Raising a lower bound a few operators at a time: 4 electrons in 5 orbitals of dimethylzinc with its C1–Zn and Zn–C3 bonds stretched to 2.75 Å, with one electron removed

Dimethylzinc (C₂H₆Zn, SMILES C[Zn]C, with its heavy atoms numbered from the left), with its C1–Zn and Zn–C3 bonds stretched from 2.04 to 2.75 Å. We keep 4 electrons in 5 localized RHF/def2-SVP orbitals, and freeze the other 44. Filled in the mean field: 1 = σ(C1–Zn), 2 = σ(Zn–C3). Empty: 3 = p(Zn), 4 = σ*′(C1–Zn–C3), 5 = σ*(C1–Zn–C3).

Let a_p and b_p remove an up and a down electron from orbital p, and E_pq = a_p†a_q + b_p†b_q. Then H = Σ h_pq E_pq + ½ Σ (pq|rs) (E_pq E_rs − δ_qr E_ps) is defined by these rounded integrals, with h_pq = h_qp and (pq|rs) = (qp|rs) = (rs|pq). Any others are set to zero. That can drop small repulsion integrals, apart from their mean field, which we add to h. With that and the rounding, this H is only a model of the active space. Energies are in millihartree.
h11 = −1103, h22 = −1103, h33 = −782, h44 = −704, h55 = −914, h12 = −15, h14 = −10, h15 = −2, h24 = 10, h25 = −2
(11|11) = 428, (11|22) = 164, (11|33) = 251, (11|44) = 293, (11|55) = 287, (22|22) = 428, (22|33) = 251, (22|44) = 293, (22|55) = 287, (33|33) = 348, (33|44) = 268, (33|55) = 259, (44|44) = 303, (44|55) = 292, (55|55) = 295
(12|12) = 7, (13|13) = 21, (14|14) = 51, (15|15) = 79, (23|23) = 21, (24|24) = 51, (25|25) = 79, (34|34) = 15, (35|35) = 36, (45|45) = 95
(11|12) = −9, (11|14) = 17, (11|15) = 82, (11|24) = −2, (11|25) = −47, (11|45) = 105, (22|12) = −9, (22|14) = 2, (22|15) = −47, (22|24) = −17, (22|25) = 82, (22|45) = −105, (33|12) = 19, (33|14) = −32, (33|15) = −42, (33|24) = 32, (33|25) = −42, (44|12) = −3, (44|14) = 2, (44|15) = 5, (44|24) = −2, (44|25) = 5, (55|12) = −6, (55|14) = 16, (55|15) = 15, (55|24) = −16, (55|25) = 15
(12|14) = −12, (12|15) = −15, (12|24) = 12, (12|25) = −15, (13|23) = 15, (13|34) = −7, (13|35) = −25, (14|15) = 49, (14|24) = −8, (14|25) = 8, (14|45) = 10, (15|24) = −8, (15|25) = −11, (15|45) = 55, (23|34) = 7, (23|35) = −25, (24|25) = −49, (24|45) = 10, (25|45) = −55

Here we take one electron away, and keep the same orbitals and geometry.

E₀ is the lowest energy of this finite-basis H for N↑ = 2 up and N↓ = 1 down electrons. Write u_p = a_p†a_p and d_p = b_p†b_p for the occupations. ⟨H⟩ is linear in the moments, the expectation values of normal-ordered products, which make up the reduced density matrices (RDMs). As H is real, we can take the state to be real, so that a product and its adjoint have the same moment. Minimizing ⟨H⟩ over all values of the moments that meet a chosen set of necessary conditions is a semidefinite program, and gives a lower bound (the variational 2-RDM method, or bootstrap).

The N-representability conditions that we impose are:
- Sum rules: ⟨(N↑ − 2)X⟩ = ⟨(N↓ − 1)X⟩ = 0, where X is 1, a_p†a_q or b_p†b_q.
- Box bounds: a product of occupations has a moment between 0 and 1, and any other moment is within ±0.5.
- ⟨A†A⟩ ≥ 0 for each single operator A that is a product of one or two creators or annihilators.
- The square O†O has ⟨O†O⟩ ≥ 0 for every real combination O of the operators in a chosen basis, so that their moment matrix ⟨A†B⟩ is positive semidefinite. It has a block for each way of changing N↑ and N↓: a†a (with b†b and 1), a†b, b†a, aa, ba, bb, a†a†, a†b†, b†b†, a, b, a† and b†. Complete blocks give the P (pair), Q (hole pair) and G (particle–hole) conditions.

This H is small enough to diagonalize, so we do that first. To make a trial state, we take the main kets of the exact lowest state, and optimize and round their amplitudes. This trial state, which we don't normalize, gives an upper bound. In its kets, pq creates the singlet pair a_p†b_q† + a_q†b_p†, pp creates a_p†b_p†, and a lone p creates a_p†.
ψ = 200|11 2⟩ − 200|22 1⟩ + 58|11 5⟩ − 58|22 5⟩ + 42|55 1⟩ − 42|55 2⟩ − 23|11 4⟩ − 23|22 4⟩ − 21|15 2⟩ + 21|25 1⟩ − 18|12 4⟩ − 13|45 1⟩ − 13|45 2⟩ + 13|55 4⟩ + 7|33 1⟩ − 7|33 2⟩ + 7|44 1⟩ − 7|44 2⟩
Its energy is U ≈ −2658.883. The orbitals hold 1.39, 1.39, 0.00, 0.03 and 0.18 electrons, each rounded separately. By the gap we mean U minus the lower bound, and by a gain or loss a rise or fall of the lower bound. We also solve with complete blocks beforehand, and use that bound and E₀ to judge our progress and decide when to stop.

We start from 83 operators, and add 18 by a quick search that, after each solve, takes the candidate with the highest estimated gain per operator. That gives this basis:
Complete blocks: a, b, a†, b†
Block a†a: all but a1†a3, a2†a1, a2†a3, a3†a1, a3†a2, a3†a4, a3†a5, a4†a1, a4†a3, a4†a5, a5†a2, a5†a3, b1†b2, b1†b3, b2†b3, b3†b1, b3†b2, b3†b4, b3†b5, b4†b1, b4†b3, b4†b5, b5†b2 and b5†b3
Block a†b: all but a1†b3, a2†b3, a3†b1, a3†b2, a3†b4, a3†b5, a4†b1, a4†b3, a4†b5, a5†b3 and a5†b4
Block b†a: b1†a1, b1†a5, b2†a2, b2†a4, b3†a3, b4†a2, b4†a4, b5†a1, b5†a5
Block aa: a5a1, a4a2
Block ba: all but b3a1, b3a2, b1a3, b2a3, b4a3, b5a3, b1a4, b3a4, b5a4, b3a5 and b4a5
Block bb: b5b1, b4b2
Block a†a†: a1†a5†, a2†a4†
Block a†b†: a1†b1†, a1†b5†, a2†b2†, a2†b4†, a3†b3†, a4†b2†, a4†b4†, a5†b1†, a5†b5†
Block b†b†: b1†b5†, b2†b4†
The bound is then −2706.8.

At each step we look for single operators or small groups that would rule out the current minimizer, and shortlist them, mainly by cheap estimates that use ψ. We try each candidate by solving again, and keep the one that raises the bound most per operator. Those that we show or work through are picked afterwards: the winner, and a sample that favours large gains and violations. Choices are made before rounding, and ties or very near ties are broken arbitrarily. Gains, losses and computed bounds follow from the rounded gaps, so a very small gain or loss shows as zero. Moments, matrix entries, weights and other diagnostics are each rounded from unrounded values, so they can disagree in the last digits, or show as zero when small. Numbers are computed in floating point unless they are called proved. Proved bounds are rounded outwards, and the windows between them come from the printed numbers. By the minimizer we mean the optimal moments, taken near their analytic centre if they aren't unique.

The dual solution is a certificate: it writes ⟨H⟩ as the bound plus nonnegative terms, such as weighted squares. A term's slack is its value in ψ, so the slacks add up to the gap and show where the bound, or ψ, falls short. In a tight certificate, an operator's square can therefore have a large weight only if the operator nearly annihilates ψ. A certificate's split into squares isn't unique, so squares that we quote in different places can come from different splits.

Step 1. The gap is 47.9. We try 29 candidates, and show 9.
Terms with most slack, taking at most one from each block: the square of a5†a4 + 0.65 a1†a5 + 0.63 u1 − 0.6 + … with weight 175 has 10; 14(0.5 − ⟨a3†b1†b3a4⟩) has 7.
(a) The minimizer has ⟨a3†b1†b3a4⟩ = 0.5 (0.00 in ψ; coefficient −14 in ⟨H⟩, counting every term with this moment), ⟨u3⟩ = 0.03, ⟨d3⟩ = 0.02, ⟨u3u4⟩ = 0.02 and ⟨d1d3⟩ = 0. For O = a4†a3 − b1†b3,
⟨O†O⟩ = [⟨u3⟩ − ⟨u3u4⟩] + [⟨d3⟩ − ⟨d1d3⟩] − 2⟨a3†b1†b3a4⟩ = 0.01 + 0.02 − 1.00 = −0.97, against less than 0.01 in ψ.
Adding a4†a3 and b1†b3 gains 6.8, though neither helps alone.
(b) The minimizer has ⟨a3†b3†b1a4⟩ = 0.5 (0.00 in ψ; coefficient −14 in ⟨H⟩), ⟨u3d3⟩ = 0.00 and ⟨u4d1⟩ = 0.03. For O = b3a3 − b1a4,
⟨O†O⟩ = ⟨u3d3⟩ + ⟨u4d1⟩ − 2⟨a3†b3†b1a4⟩ = 0.00 + 0.03 − 1.00 = −0.97, against 0.01 in ψ.
Adding b1a4 gains 14.2.
(c) The minimizer has ⟨a4†b5†b1a5⟩ = −0.10 (0.01 in ψ; coefficient 110 in ⟨H⟩), ⟨u2d2⟩ = 0.38, ⟨u4d5⟩ = 0.00, ⟨u5d1⟩ = 0.07, ⟨a2†b2†b5a4⟩ = 0.08 and ⟨a2†b2†b1a5⟩ = 0.10. For O = b5a4 + 0.8 b1a5 − 0.3 b2a2,
⟨O†O⟩ = ⟨u4d5⟩ + 0.64⟨u5d1⟩ + 0.09⟨u2d2⟩ + 1.6⟨a4†b5†b1a5⟩ − 0.6⟨a2†b2†b5a4⟩ − 0.48⟨a2†b2†b1a5⟩ = 0.000 + 0.045 + 0.034 − 0.160 − 0.048 − 0.048 = −0.177, against 0.010 in ψ.
Adding b5a4 gains 15.1.
Gains from other candidates: a4†a5 → 9.9; b4†b5 → 2.0; a4†b1 → 14.1; b1†a4 → 7.7; a5a4 → 1.2; b4a5 → 5.2.
We keep b5a4, which takes a pair from σ*′(C1–Zn–C3) and σ*(C1–Zn–C3). Since b5a4 takes an electron from the nearly empty σ*′(C1–Zn–C3), it nearly annihilates ψ, and its square averages to only 0.0053 there. The new certificate has b5a4 in the square of b5a4 − 0.47 b2a5 + 0.41 b1a5 − 0.31 b2a2 + …, with weight 108, and its cross terms with b5a4 supply 88 of the coefficient 110 of ⟨a4†b5†b1a5⟩ in ⟨H⟩.

Step 2. The gap is 32.8. We try 31 candidates, and show 10.
Slack in each block or other part of the certificate, leaving out any that rounds to zero: box bounds 14.1, single operators 0.1, a†a 12.6, a†b 3.4, b†a 0.9, ba 1.7.
Terms with most slack: 14(0.5 − ⟨a3†b1†b3a4⟩) has 7; 14(0.5 − ⟨a3†b3†b1a4⟩) has 7; the square of a5†a4 + 0.92 u1 + 0.79 u4 − 0.99 + … with weight 153 has 5.
(a) The minimizer has ⟨a3†b1†b3a4⟩ = 0.5 (0.00 in ψ; coefficient −14 in ⟨H⟩), ⟨u3⟩ = 0.02, ⟨d3⟩ = 0.02, ⟨u3u4⟩ = 0.01 and ⟨d1d3⟩ = 0. For O = a4†a3 − b1†b3,
⟨O†O⟩ = [⟨u3⟩ − ⟨u3u4⟩] + [⟨d3⟩ − ⟨d1d3⟩] − 2⟨a3†b1†b3a4⟩ = 0.01 + 0.02 − 1.00 = −0.97, against less than 0.01 in ψ.
Adding a4†a3 and b1†b3 would constrain ⟨a3†b1†b3a4⟩, whose box-bound term has slack 7.0. They gain 6.7, though neither helps alone.
(b) The minimizer has ⟨d4a2†a5⟩ = 0.014 (0.000 in ψ; coefficient 10 in ⟨H⟩) and ⟨a2†b2†b4a5⟩ = 0.053 (0.027 in ψ; coefficient −98 in ⟨H⟩). For A = a2†b4, B = a5†b4, C = a5†b2 and D = a5†b1,
⟨A†A⟩ = ⟨d4⟩ − ⟨u2d4⟩ = 0.012
⟨A†B⟩ = −⟨d4a2†a5⟩ = −0.0139, ⟨B†B⟩ = ⟨d4⟩ − ⟨u5d4⟩ = 0.022
⟨A†C⟩ = −⟨a2†b2†b4a5⟩ = −0.053, ⟨B†C⟩ = ⟨b2†b4⟩ − ⟨u5b2†b4⟩ = −0.016, ⟨C†C⟩ = ⟨d2⟩ − ⟨u5d2⟩ = 0.40
⟨A†D⟩ = −⟨a2†b1†b4a5⟩ = −0.023, ⟨B†D⟩ = ⟨b1†b4⟩ − ⟨u5b1†b4⟩ = 0.018, ⟨C†D⟩ = ⟨b1†b2⟩ − ⟨u5b1†b2⟩ = 0.29, ⟨D†D⟩ = ⟨d1⟩ − ⟨u5d1⟩ = 0.35
So O = A + 0.7B + 0.3C − 0.2D has ⟨O†O⟩ = −0.016, against 0.0014 in ψ.
Adding a5†b4 gains 1.1.
(c) The minimizer has ⟨a3†b3†b1a4⟩ = 0.5 (0.00 in ψ; coefficient −14 in ⟨H⟩), ⟨u3d3⟩ = 0.00 and ⟨u4d1⟩ = 0. For O = b3a3 − b1a4,
⟨O†O⟩ = ⟨u3d3⟩ + ⟨u4d1⟩ − 2⟨a3†b3†b1a4⟩ = 0.00 + 0.00 − 1.00 = −1.00, against 0.01 in ψ.
Adding b1a4 would constrain ⟨a3†b3†b1a4⟩, whose box-bound term has slack 7.0. It gains 17.6.
Gains from other candidates: a2†a1 → 2.6; a3†a4 and b1†b3 → 6.5; a4†a3, b1†b3 and b3†b1 → 12.8; a4†b1 → 8.9; b1†a4 → 6.7; b4a5 → 4.8; b4b1 → 1.5.
We keep b1a4, which takes a pair from σ(C1–Zn) and σ*′(C1–Zn–C3). Since b1a4 takes an electron from the nearly empty σ*′(C1–Zn–C3), it nearly annihilates ψ, and its square averages to only 0.0089 there. The new certificate has b1a4 in the square of b1a4 + 0.49 b1a5 + 0.4 b5a1 + 0.37 b4a1 + …, with weight 154, and its cross terms with b1a4 supply 151 of the coefficient 210 of ⟨d1a4†a5⟩ in ⟨H⟩.

In tables, O combines the new operators, and perhaps some already in the basis, so that its square has a negative average at the minimizer.

Step 3. The gap is 15.21. We try 30 candidates, and show 8.
The off-diagonal moments that lower the minimizer's energy most, relative to ψ, are ⟨a3†b1†b3a4⟩ = 0.5 (0.00 in ψ; coefficient −14 in ⟨H⟩), ⟨u1b2†b5⟩ = −0.03 (−0.08 in ψ; coefficient −94 in ⟨H⟩), ⟨u2b1†b5⟩ = −0.04 (−0.08 in ψ; coefficient −94 in ⟨H⟩) and ⟨a2†b2†b5a5⟩ = −0.113 (−0.091 in ψ; coefficient 158 in ⟨H⟩).
The minimizer has ⟨a1†a4⟩ = 0.118 (0.097 in ψ; coefficient −20 in ⟨H⟩) and ⟨a1†a2†a5a4⟩ = −0.05 (0.01 in ψ; coefficient 32 in ⟨H⟩). For A = a2†a4, B = a2†a1, C = u2 and D = a5†a1,
⟨A†A⟩ = ⟨u4⟩ − ⟨u2u4⟩ = 0.0271
⟨A†B⟩ = ⟨a1†a4⟩ − ⟨u2a1†a4⟩ = 0.0259, ⟨B†B⟩ = ⟨u1⟩ − ⟨u1u2⟩ = 0.107
⟨A†C⟩ = ⟨a2†a4⟩ = −0.0989, ⟨B†C⟩ = ⟨a1†a2⟩ = 0.023, ⟨C†C⟩ = ⟨u2⟩ = 0.88
⟨A†D⟩ = −⟨a1†a2†a5a4⟩ = 0.0500, ⟨B†D⟩ = −⟨u1a2†a5⟩ = −0.098, ⟨C†D⟩ = ⟨u2a1†a5⟩ = 0.090, ⟨D†D⟩ = ⟨u1⟩ − ⟨u1u5⟩ = 0.80
So O = A − 0.4B + 0.14C − 0.12D has ⟨O†O⟩ = −0.0024, against 0.010 in ψ.
Adding a2†a1 gains 1.54.
Other candidates:
add | O | ⟨O†O⟩ | in ψ | gain
a4†a3, b1†b3 | a4†a3 − b1†b3 | −1.0 | <0.01 | 6.77
a4†b1 | a3†b3 + 0.7 a4†b1 | −0.49 | 0.22 | 7.93
b1†a4 | b1†a4 + b3†a3 | −1.0 | 0.02 | 6.96
b1a3, b3a4 | b1a3 − b3a4 | −1.0 | 0 | 7.00
b1a3, b3a5 | b1a3 − b3a5 | −0.061 | 0 | 1.94
b2b1, b5b4 | b2b1 + b5b4 | −0.069 | 0 | 1.12
b5b2 | b4b2 − b5b2 | −0.032 | 0 | 1.69
We keep a4†b1, which moves an electron from σ(C1–Zn) to σ*′(C1–Zn–C3) and flips its spin. The new certificate has a4†b1 in the square of a2†b1 + 0.56 a1†b5 + 0.38 a1†b4 − 0.35 a3†b3 − 0.23 a4†b1 + …, with weight 86, and its cross terms with a4†b1 supply all of the coefficient −14 of ⟨a3†b1†b3a4⟩ in ⟨H⟩.

If a square averages to −v at the minimizer, forcing it up to zero should raise the bound by about kv²/2, where k is its stiffness. A new operator often gains more than that, since it allows other squares too. One extra solve gives the stiffness of every square: 1/k = gᵀ(∇²Φ)⁻¹g, where g is the gradient of that average with respect to the independent moments, and Φ = −μ Σ log det is the interior-point solver's barrier, summed over the blocks and scalar inequalities, at the central path's point with μ = gap/200. These estimates can be a poor guide, so we leave them out at steps where box bounds account for much of the gap, and out of a step's table, or its set of worked examples, if that has an estimate far above the gap.

Step 4. The gap is 7.28. We try 30 candidates, and show 8.
Terms with most slack: the square of u2 − 0.94 b5†b4 − 0.89 d1 − 0.73 a5†a4 + … with weight 93 has 1.6; the square of a3†b3 − 0.64 a1†b4 + 0.38 a5†b2 − 0.33 a2†b5 + … with weight 67 has 1.0; the square of b3†a3 + 0.46 b1†a5 − 0.16 b5†a5 − 0.14 b1†a1 + … with weight 129 has 0.9.
(a) The minimizer has ⟨a3†b2†b3a5⟩ = 0.07 (0.00 in ψ; coefficient −50 in ⟨H⟩). For A = b3†a3, B = b2†a5 and C = b2†a2,
⟨A†A⟩ = ⟨u3⟩ − ⟨u3d3⟩ = 0.015
⟨A†B⟩ = −⟨a3†b2†b3a5⟩ = −0.065, ⟨B†B⟩ = ⟨u5⟩ − ⟨u5d2⟩ = 0.11
⟨A†C⟩ = −⟨a2†b3†b2a3⟩ = −0.01, ⟨B†C⟩ = ⟨a2†a5⟩ − ⟨d2a2†a5⟩ = 0.15, ⟨C†C⟩ = ⟨u2⟩ − ⟨u2d2⟩ = 0.42
So O = A + 0.7B − 0.2C has ⟨O†O⟩ = −0.043, against 0.019 in ψ.
Adding b2†a5 would give the enlarged matrix the lowest eigenvalue −0.043, whose eigenvector's square has stiffness 1900, which suggests a gain of 1.8. It gains 2.64.
(b) The minimizer has ⟨a3†b2†b3a5⟩ = 0.065 (0.00 in ψ; coefficient −50 in ⟨H⟩), ⟨u3d2⟩ = 0.01 and ⟨u5d3⟩ = 0. For O = b3a5 − 0.9 b2a3,
⟨O†O⟩ = ⟨u5d3⟩ + 0.81⟨u3d2⟩ − 1.8⟨a3†b2†b3a5⟩ = 0.000 + 0.008 − 0.117 = −0.109, against 0 in ψ.
Adding b2a3 and b3a5 would give eigenvalue −0.060 and stiffness 1300, so we expect 2.3. They gain 2.68, though neither helps alone.
(c) The minimizer has ⟨d1b4†b5⟩ = −0.017 (0.000 in ψ; coefficient 112 in ⟨H⟩), ⟨d1d4⟩ = 0 and ⟨d1d5⟩ = 0. For O = b4b1 + b5b1,
⟨O†O⟩ = ⟨d1d4⟩ + ⟨d1d5⟩ + 2⟨d1b4†b5⟩ = 0.000 + 0.000 − 0.034 = −0.034, against 0 in ψ.
Adding b4b1 would give eigenvalue −0.017 and stiffness 8700, so we expect 1.3. It gains 2.00.
Gains from other candidates: a4†a1 → 0.99; a5†a2 → 2.20; b1†b2 → 1.05; a2†b3 and a5†b3 → 1.28; a2a1 → 0.01.
We keep b2†a5, which moves an electron from σ*(C1–Zn–C3) to σ(Zn–C3) and flips its spin. To see why b2†a5 and b2†a2 go together, note that b2†a5|11 5⟩ = b2†a2|11 2⟩. These kets have amplitudes 58 and 200 in ψ, so they cancel in b2†a5 − 0.29 b2†a2. Its square averages to 0.039 in ψ, against 0.082 for b2†a5 alone. The new certificate has b2†a5 in the square of b3†a3 + 0.36 b2†a5 + 0.36 b1†a5 − 0.17 b5†a5 − 0.16 b2†a2 + …, with weight 99, and its cross terms with b2†a5 supply 12 of the coefficient 30 of ⟨u5b2†b5⟩ in ⟨H⟩.

Step 5. The gap is 4.64. We try 30 candidates, and show 11.
Terms with most slack: the square of d1 − 0.99 u2 + 0.94 b5†b4 − 0.7 a2†a4 + … with weight 83 has 1.1; the square of b3†a3 + 0.36 b2†a5 + 0.36 b1†a5 − 0.17 b5†a5 + … with weight 99 has 0.5; the square of a3†b3 − 0.99 a2†b5 − 0.95 a1†b4 + 0.58 a2†b1 + … with weight 24 has 0.33.
(a) The minimizer has ⟨a1†a2†a5a4⟩ = −0.05 (0.01 in ψ; coefficient 32 in ⟨H⟩) and ⟨u4a1†a5⟩ = 0.006 (0.002 in ψ; coefficient −10 in ⟨H⟩). For A = a1†a4, B = a5†a4, C = u1 and D = a5†a2,
⟨A†A⟩ = ⟨u4⟩ − ⟨u1u4⟩ = 0.0206
⟨A†B⟩ = −⟨u4a1†a5⟩ = −0.0065, ⟨B†B⟩ = ⟨u4⟩ − ⟨u4u5⟩ = 0.0221
⟨A†C⟩ = ⟨a1†a4⟩ = 0.110, ⟨B†C⟩ = ⟨u1a4†a5⟩ = −0.018, ⟨C†C⟩ = ⟨u1⟩ = 0.91
⟨A†D⟩ = ⟨a1†a2†a5a4⟩ = −0.051, ⟨B†D⟩ = ⟨a2†a4⟩ − ⟨u5a2†a4⟩ = −0.077, ⟨C†D⟩ = ⟨u1a2†a5⟩ = 0.10, ⟨D†D⟩ = ⟨u2⟩ − ⟨u2u5⟩ = 0.83
So O = A + 0.6B − 0.12C + 0.1D has ⟨O†O⟩ = −0.0035, against 0.0079 in ψ.
Adding a5†a2 would give eigenvalue −0.025 and stiffness 3600, so we expect 1.1. It gains 1.64.
(b) The minimizer has ⟨d1b4†b5⟩ = −0.013 (0.000 in ψ; coefficient 112 in ⟨H⟩), ⟨d1d4⟩ = 0 and ⟨d1d5⟩ = 0. For O = b4b1 + b5b1,
⟨O†O⟩ = ⟨d1d4⟩ + ⟨d1d5⟩ + 2⟨d1b4†b5⟩ = 0.000 + 0.000 − 0.026 = −0.026, against 0 in ψ.
Adding b4b1 would give eigenvalue −0.013 and stiffness 10000, so we expect 0.85. It gains 1.46.
Gains from other candidates: a2†a1 → 1.42; b4†b5 → 0.46; a2†b3 and a5†b3 → 0.50; a4†b5 → 0.29; b1†a4 → 0.34; a2a1 → 0.02; a5a4 → 0.05; b1a3 and b3a4 → 0.32; b4a5 → 1.05.
We keep a5†a2, which moves an electron from σ(Zn–C3) to σ*(C1–Zn–C3).

Step 6. The gap is 3.00. We try 28 candidates, and show 7.
Terms with most slack: the square of b2†b4 − 0.89 u1 − 0.74 u4 + 1.25 + … with weight 86 has 0.6; the square of b3†a3 + 0.35 b1†a5 + 0.34 b2†a5 − 0.15 b5†a5 + … with weight 104 has 0.43; the square of b3a3 + 0.18 b4a4 + 0.17 b5a5 + 0.16 b2a4 + … with weight 447 has 0.22.
add | lowest eigenvector of the enlarged matrix | eigenvalue −v | eigenvector's square in ψ | k | kv²/2 | gain
a2†a1 | 0.4 a2†a5 − 0.3 b2†b4 − 0.3 b5†b4 − 0.3 a2†a1 + … | −0.0062 | 0.0023 | 11000 | 0.21 | 0.67
b5†b2 | 0.5 b1†b4 + 0.5 b2†b4 + 0.3 b5†b2 + 0.2 b2†b5 + … | −0.011 | 0.0024 | 5600 | 0.34 | 0.68
a1†b3, a5†b3 | 0.8 a1†b3 + 0.6 a5†b3 | −0.0058 | 0.00069 | 14000 | 0.24 | 0.29
a4†b5 | 0.7 a1†b5 − 0.5 a2†b5 + 0.3 a3†b3 + 0.2 a4†b5 + … | −0.0024 | 0.0010 | 6.8 | <0.01 | 0.17
b2b1, b5b4 | 0.7 b5b4 + 0.7 b2b1 − 0.2 b5b1 − 0.08 b4b2 | −0.023 | 0 | 1500 | 0.40 | 0.71
b4b1 | 0.7 b4b1 + 0.7 b5b1 + 0.03 b4b2 | −0.0083 | 0 | 13000 | 0.45 | 0.79
a2†a5† | 0.7 a2†a5† + 0.7 a1†a5† − 0.04 a2†a4† | −0.0062 | 0.0020 | 3600 | 0.07 | 0.08
We keep b4b1, which takes a pair from σ(C1–Zn) and σ*′(C1–Zn–C3). The new certificate has b4b1 in the square of b4b1 + 0.22 b5b1 + …, with weight 469.

Step 7. The gap is 2.206. We try 29 candidates, and show 8.
Slack by part: single operators 0.01, a†a 1.35, a†b 0.19, b†a 0.40, ba 0.26.
Terms with most slack: the square of a5†a4 + u1 − 0.88 b2†b4 − 1.21 + … with weight 52 has 0.5; the square of b3†a3 + 0.33 b1†a5 + 0.31 b2†a5 − 0.14 b5†a5 + … with weight 114 has 0.40.
(a) The minimizer has ⟨b1†b2†b5b4⟩ = −0.016 (0.000 in ψ; coefficient 32 in ⟨H⟩), ⟨d1d2⟩ = 0 and ⟨d4d5⟩ = 0. For O = b2b1 + b5b4,
⟨O†O⟩ = ⟨d1d2⟩ + ⟨d4d5⟩ + 2⟨b1†b2†b5b4⟩ = 0.000 + 0.000 − 0.032 = −0.032, against 0 in ψ.
Adding b2b1 and b5b4 would give eigenvalue −0.018 and stiffness 1700, so we expect 0.28. They gain 0.491, and separately they gain 0.258 and 0.130.
(b) The minimizer has ⟨d4a1†a5⟩ = 0.0032 (0.0000 in ψ; coefficient 10 in ⟨H⟩), ⟨a4†b1†b4a5⟩ = −0.0074 (−0.0056 in ψ; coefficient 20 in ⟨H⟩), ⟨u1d4⟩ = 0.004, ⟨u4d1⟩ = 0.009, ⟨u5d4⟩ = 0.0042 and ⟨a1†b4†b1a4⟩ = 0.0004. For O = b4a5 + 0.7 b1a4 − 0.6 b4a1,
⟨O†O⟩ = ⟨u5d4⟩ + 0.49⟨u4d1⟩ + 0.36⟨u1d4⟩ + 1.4⟨a4†b1†b4a5⟩ − 1.2⟨d4a1†a5⟩ − 0.84⟨a1†b4†b1a4⟩ = 0.0042 + 0.0044 + 0.0014 − 0.0104 − 0.0038 − 0.0003 = −0.0045, against 0.00092 in ψ.
Adding b4a5 would give eigenvalue −0.0068 and stiffness 1700, so we expect 0.039. It gains 0.465.
(c) The minimizer has ⟨d1b2†b4⟩ = 0.0045 (0.000 in ψ; coefficient 20 in ⟨H⟩) and ⟨d1d4⟩ = 0. For O = b2b1 − b4b1,
⟨O†O⟩ = ⟨d1d2⟩ + ⟨d1d4⟩ − 2⟨d1b2†b4⟩ = 0.0000 + 0.0000 − 0.0090 = −0.0090, against 0 in ψ.
Adding b2b1 would give eigenvalue −0.0059 and stiffness 9900, so we expect 0.17. It gains 0.258.
Gains from other candidates: b5†b2 → 0.390; b1†a4 → 0.175; b5†a2 → 0.159; b1a3 and b3a4 → 0.161; a4†b1† → 0.005.
We keep b4a5, which takes a pair from σ*′(C1–Zn–C3) and σ*(C1–Zn–C3). The new certificate has b4a5 in the square of b4a5 + 0.35 b5a1 − 0.34 b2a5 − 0.29 b2a2 + …, with weight 102, and its cross terms with b4a5 supply −60 of the coefficient −98 of ⟨a2†b2†b4a5⟩ in ⟨H⟩.

Step 8. The gap is 1.741. We try 29 candidates, and show 6.
Off the diagonal, the energy is lowered most by ⟨d2a2†a5⟩ = −0.053 (−0.044 in ψ; coefficient 164 in ⟨H⟩), ⟨u1b2†b5⟩ = −0.066 (−0.081 in ψ; coefficient −94 in ⟨H⟩), ⟨u2b1†b5⟩ = −0.067 (−0.081 in ψ; coefficient −94 in ⟨H⟩) and ⟨a2†b2†b5a5⟩ = −0.095 (−0.091 in ψ; coefficient 158 in ⟨H⟩).
add | eigenvector | −v | in ψ | k | kv²/2 | gain
a4†a5 | 0.6 a1†a5 − 0.6 a2†a5 − 0.2 d2 + 0.2 a4†a5 + … | −0.0037 | 0.00065 | 14000 | 0.10 | 0.139
b1†b2 | 0.4 a2†a4 + 0.4 b1†b2 + 0.4 b1†b4 − 0.3 d1 + … | −0.0050 | 0.00084 | 10000 | 0.13 | 0.393
b5†b2 | 0.5 b2†b4 + 0.5 b1†b4 + 0.3 b5†b2 + 0.3 u2 + … | −0.0075 | 0.0019 | 6100 | 0.17 | 0.346
b1†a4 | 0.7 b3†a3 + 0.6 b1†a4 + 0.1 b1†a5 + 0.1 b2†a5 + … | −0.011 | 0.0013 | 1700 | 0.10 | 0.136
b5†a2 | 0.9 b3†a3 + 0.3 b1†a5 + 0.3 b2†a5 − 0.04 b5†a2 + … | −0.0010 | 0.0021 | 190000 | 0.10 | 0.105
b2b1, b5b4 | 0.7 b2b1 + 0.7 b5b4 − 0.2 b4b1 − 0.2 b5b1 + … | −0.017 | 0 | 2000 | 0.29 | 0.437
We keep b1†b2, which moves an electron from σ(Zn–C3) to σ(C1–Zn). The operator b1†b2 − d1 takes an electron from the combination of orbitals φ2 − φ1 (where φ_p is orbital p), which holds only 0.07 down electrons. So its square averages to only 0.13 in ψ, against 0.47 for b1†b2 alone.

Step 9. The gap is 1.348. We try 25 candidates, and show 10.
Slack by part: single operators 0.01, a†a 0.75, a†b 0.10, b†a 0.30, ba 0.19.
Terms with most slack: the square of b3†a3 + 0.23 b1†a5 + 0.22 b2†a5 − 0.11 b5†a5 + … with weight 163 has 0.30; the square of a5†a4 + 0.79 u1 + 0.74 b5†b4 − 0.65 b2†b5 + … with weight 93 has 0.30; the square of b3a3 + 0.2 b2a4 − 0.16 b5a1 + 0.16 b5a5 + … with weight 481 has 0.15.
add | eigenvector | −v | in ψ | k | kv²/2 | gain
a4†a1 | 0.3 u2 + 0.3 a2†a4 − 0.3 u1 − 0.08 a4†a1 + … | −0.0014 | 0.00073 | 66000 | 0.065 | 0.203
a4†a5 | 0.7 a1†a5 − 0.6 a2†a5 − 0.2 d2 + 0.2 a4†a5 + … | −0.0026 | 0.00048 | 43000 | 0.15 | 0.125
b4†b1 | 0.5 b2†b5 + 0.4 b1†b5 − 0.4 d4 + 0.2 b4†b1 + … | −0.0025 | 0.0013 | 22000 | 0.069 | 0.138
a1†b3, a3†b5, a5†b3 | 0.8 a1†b3 + 0.6 a5†b3 + 0.1 a3†b5 | −0.0040 | 0.00011 | 30000 | 0.24 | 0.289
b1†a4 | 0.7 b3†a3 + 0.6 b1†a4 + 0.1 b1†a5 − 0.1 b1†a1 + … | −0.011 | 0.0012 | 1800 | 0.11 | 0.133
b5†a4 | 0.9 b3†a3 + 0.3 b5†a4 + 0.3 b1†a5 + 0.2 b2†a5 + … | −0.00053 | 0.0017 | 0.25 | <0.001 | 0.000
a2a1 | a4a2 + 0.1 a2a1 + 0.03 a5a1 | −0.00033 | 0.0014 | 16000 | 0.001 | 0.001
b3a1, b3a5 | 0.8 b3a5 − 0.6 b3a1 | −0.0035 | 0.00018 | 28000 | 0.17 | 0.273
b1a3, b3a4 | 0.7 b3a4 − 0.7 b1a3 | −0.013 | 0 | 1500 | 0.13 | 0.123
a2†a5† | 0.7 a2†a5† + 0.7 a1†a5† − 0.04 a2†a4† | −0.0029 | 0.0020 | 5200 | 0.022 | 0.023
We keep a4†a1, which moves an electron from σ(C1–Zn) to σ*′(C1–Zn–C3).

Step 10. The gap is 1.145. We try 23 candidates, and show 9.
add | eigenvector | −v | in ψ | k | kv²/2 | gain
b5†b2 | 0.5 b2†b4 + 0.5 b1†b4 − 0.3 a2†a4 + 0.3 b5†b2 + … | −0.0040 | 0.0010 | 11000 | 0.088 | 0.184
a5†b4 | 0.5 a1†b2 − 0.5 a5†b4 − 0.4 a2†b5 + 0.3 a2†b2 + … | −0.00070 | 0.000028 | 20 | <0.001 | 0.038
b1†a4 | 0.7 b3†a3 + 0.6 b1†a4 + 0.1 b1†a5 + 0.1 b2†a5 + … | −0.0093 | 0.0012 | 2000 | 0.086 | 0.116
b5†a2 | 0.9 b3†a3 + 0.3 b2†a5 + 0.3 b1†a5 − 0.04 b5†a2 + … | −0.00077 | 0.0016 | 210000 | 0.062 | 0.078
b5†a4 | 0.9 b3†a3 + 0.3 b5†a4 + 0.2 b1†a5 + 0.2 b2†a5 + … | −0.00049 | 0.0015 | 0.21 | <0.001 | 0.000
b1a3, b3a4 | 0.7 b3a4 − 0.7 b1a3 | −0.011 | 0 | 1700 | 0.10 | 0.107
b2b1, b5b4 | 0.7 b2b1 + 0.7 b5b4 − 0.2 b5b1 − 0.08 b4b2 + … | −0.010 | 0 | 2300 | 0.12 | 0.206
b5b2 | 0.7 b5b2 − 0.5 b4b2 − 0.4 b4b1 + 0.2 b5b1 | −0.00047 | 0 | 70000 | 0.008 | 0.012
a2†a5† | 0.7 a2†a5† + 0.7 a1†a5† − 0.05 a2†a4† | −0.0021 | 0.0020 | 5800 | 0.013 | 0.014
We keep b5†b2, which moves an electron from σ(Zn–C3) to σ*(C1–Zn–C3).

Step 11. The gap is 0.961. We try 22 candidates, and show 9.
Slack by part: a†a 0.49, a†b 0.06, b†a 0.26, ba 0.15.
Terms with most slack: the square of b3†a3 + 0.2 b2†a5 + 0.2 b1†a5 − 0.09 b5†a5 + … with weight 185 has 0.26; the square of a5†a4 + 0.77 u1 + 0.71 b5†b4 − 0.69 u2 + … with weight 96 has 0.20.
add | eigenvector | −v | in ψ | k | kv²/2 | gain
a2†a1 | 0.6 a2†a5 − 0.4 d3 + 0.3 d2 − 0.3 a2†a1 + … | −0.0013 | 0.00090 | 51000 | 0.043 | 0.112
a4†a5 | 0.6 a1†a5 − 0.6 a2†a5 − 0.2 d2 + 0.2 a4†a5 + … | −0.0022 | 0.00031 | 64000 | 0.15 | 0.110
a2†b3, a3†b5, a5†b3 | 0.8 a2†b3 + 0.6 a5†b3 + 0.1 a3†b5 | −0.0025 | 0.00012 | 36000 | 0.11 | 0.117
a5†b4 | 0.6 a2†b5 + 0.5 a5†b4 + 0.4 a1†b1 − 0.4 a1†b5 + … | −0.00036 | 0.000071 | 3.1 | <0.001 | 0.011
b1†a4 | 0.7 b3†a3 + 0.6 b1†a4 + 0.1 b1†a5 + 0.1 b2†a5 + … | −0.0066 | 0.0012 | 2700 | 0.059 | 0.086
b5†a2 | 0.9 b3†a3 + 0.3 b2†a5 − 0.3 b2†a4 − 0.04 b5†a2 + … | −0.00076 | 0.0015 | 220000 | 0.064 | 0.080
b1a3, b3a4 | 0.7 b3a4 − 0.7 b1a3 | −0.0079 | 0 | 2200 | 0.069 | 0.078
b1a3, b3a5 | 0.7 b3a5 − 0.7 b1a3 | −0.0035 | 0 | 20000 | 0.12 | 0.177
a2†a5† | 0.7 a2†a5† + 0.7 a1†a5† − 0.05 a2†a4† | −0.00046 | 0.0020 | 7000 | 0.001 | 0.001
We keep a2†a1, which moves an electron from σ(C1–Zn) to σ(Zn–C3).

Steps 12 to 15, showing only what we keep:
step | gap | add | O | ⟨O†O⟩ | in ψ | gain
12 | 0.849 | a4†a5 | (no short one found with round coefficients and a sizeable violation) | – | – | 0.106
13 | 0.743 | b2a3, b3a5 | b3a5 − 0.9 b2a3 | −0.0047 | 0 | 0.167
14 | 0.576 | b5a3 | b5a3 + b3a5 | −0.0033 | 0 | 0.134
15 | 0.442 | b1a3 | b1a3 + b2a3 | −0.0033 | 0 | 0.111

With 16 operators added, the bound is −2659.214 and the gap is 0.331. We stop here, because little is left to gain in this way.

To judge what completing one block would gain, we can add up kv²/2 over the negative eigenvectors that it would have at the last minimizer:
block | lowest eigenvalue | Σ kv²/2 | gain
a†a | −0.0017 | 0.011 | 0.088
a†b | −0.0018 | 0.036 | 0.148
b†a | −0.00047 | <0.001 | 0.000
aa | −0.00061 | 0.029 | 0.039
ba | −0.0013 | <0.001 | 0.131
bb | −0.0010 | 0.075 | 0.108
a†a† | −0.00038 | 0.009 | 0.010
a†b† | −0.00030 | 0.001 | 0.001
b†b† | 0.035 | 0 | 0.000
Completing every block, which gives all of P, Q and G, would leave a gap of 0.088. Adding the T1 and T2 conditions as well, ⟨O†O + OO†⟩ ≥ 0 for every cubic O, would leave 0.079.

To see which of the first 14 choices still matter, we take each out of the final basis in turn:
operators | gain when added | loss if removed now
b5a4 | 15.1 | 1.969
b1a4 | 17.6 | 7.41
a4†b1 | 7.93 | 7.05
b2†a5 | 2.64 | 0.000
a5†a2 | 1.64 | 0.053
b4b1 | 0.79 | 0.193
b4a5 | 0.465 | 0.132
b1†b2 | 0.393 | 0.076
a4†a1 | 0.203 | 0.100
b5†b2 | 0.184 | 0.086
a2†a1 | 0.112 | 0.065
a4†a5 | 0.106 | 0.101
b2a3, b3a5 | 0.167 | 0.394
b5a3 | 0.134 | 0.147

A cheaper search takes the candidate with the highest score per operator at each step, without trying the others. Let −v be the lowest eigenvalue that the candidate's block would have at the minimizer, and s the average in ψ of that eigenvector's square. From the same start, each score picks up to 14 operators, and stops sooner if it finds no candidate that fits. These are its picks, and the gap after each:
By the violation v: b1a4 → 33.7; b1†a4 → 25.00; b5a4 → 8.25; b2†a5 → 5.19; a5†a2 → 3.35; b2b1 and b5b4 → 2.464; b5b2 → 1.803; b4a5 → 1.319; a4†a5 → 1.209; b1a3 and b3a5 → 0.945; b3a1 → 0.678; b3a2 → 0.509.
By the relative violation v/(v + s): b2b1 → 47.6; b4b1 → 44.8; b5b2 → 44.1; b5b4 → 42.8; b1a4 → 29.51; b1†a4 → 20.50; b5a4 → 4.69; b4a5 → 3.36; a4†b1 → 3.18; a5†a2 → 1.789; a4†b5 → 1.718; a5†b4 → 1.697; a4†a5 → 1.578; a2†a1 → 1.397.
By their product v²/(v + s): b1a4 → 33.7; b1†a4 → 25.00; b5a4 → 8.25; b2†a5 → 5.19; a5†a2 → 3.35; b2b1 and b5b4 → 2.464; b5b2 → 1.803; b4a5 → 1.319; b1a3 and b3a5 → 1.044; b3a1 → 0.769; b3a2 → 0.521; a4†b1 → 0.419.
The search above left 0.576 after 14 operators.

The sum-of-squares certificate for the conditions that we chose, rounded to rational numbers and verified in exact arithmetic, proves E₀ ≥ −2659.215. These are some of its main squares:
weight | operator | slack
265 | d4 + 0.96 d1 + 0.93 d2 + 0.88 d5 + … | 0.028
195 | b5a5 + 0.43 b4a1 + 0.28 b2a2 + 0.21 b1a1 + … | 0.001
176 | a1†b2 + 0.24 a5†b2 + 0.14 a5†b5 + 0.14 a2†b4 + … | 0.005
171 | a2†b1 + 0.28 a5†b1 − 0.17 a4†b4 − 0.14 a1†b4 + … | 0.003
120 | a5†a4 + 0.73 b5†b4 − 0.67 u2 + 0.57 u1 + … | 0.135
24 | u5 + 0.99 a1†a5 + 0.98 u1 − 1.54 + … | 0.029
Note that b5a5|55 1⟩ = b2a2|22 1⟩. These kets have amplitudes 42 and −200 in ψ, so they cancel in b5a5 + 0.21 b2a2. Its square averages to 0.021 in ψ, against 0.039 for b5a5 alone.

With the trial state, we have proved −2659.215 ≤ E₀ ≤ −2658.883, a window of 0.332. Our earlier diagonalization gave E₀ ≈ −2658.962, so the lower bound is off by 0.253 and the upper by 0.079.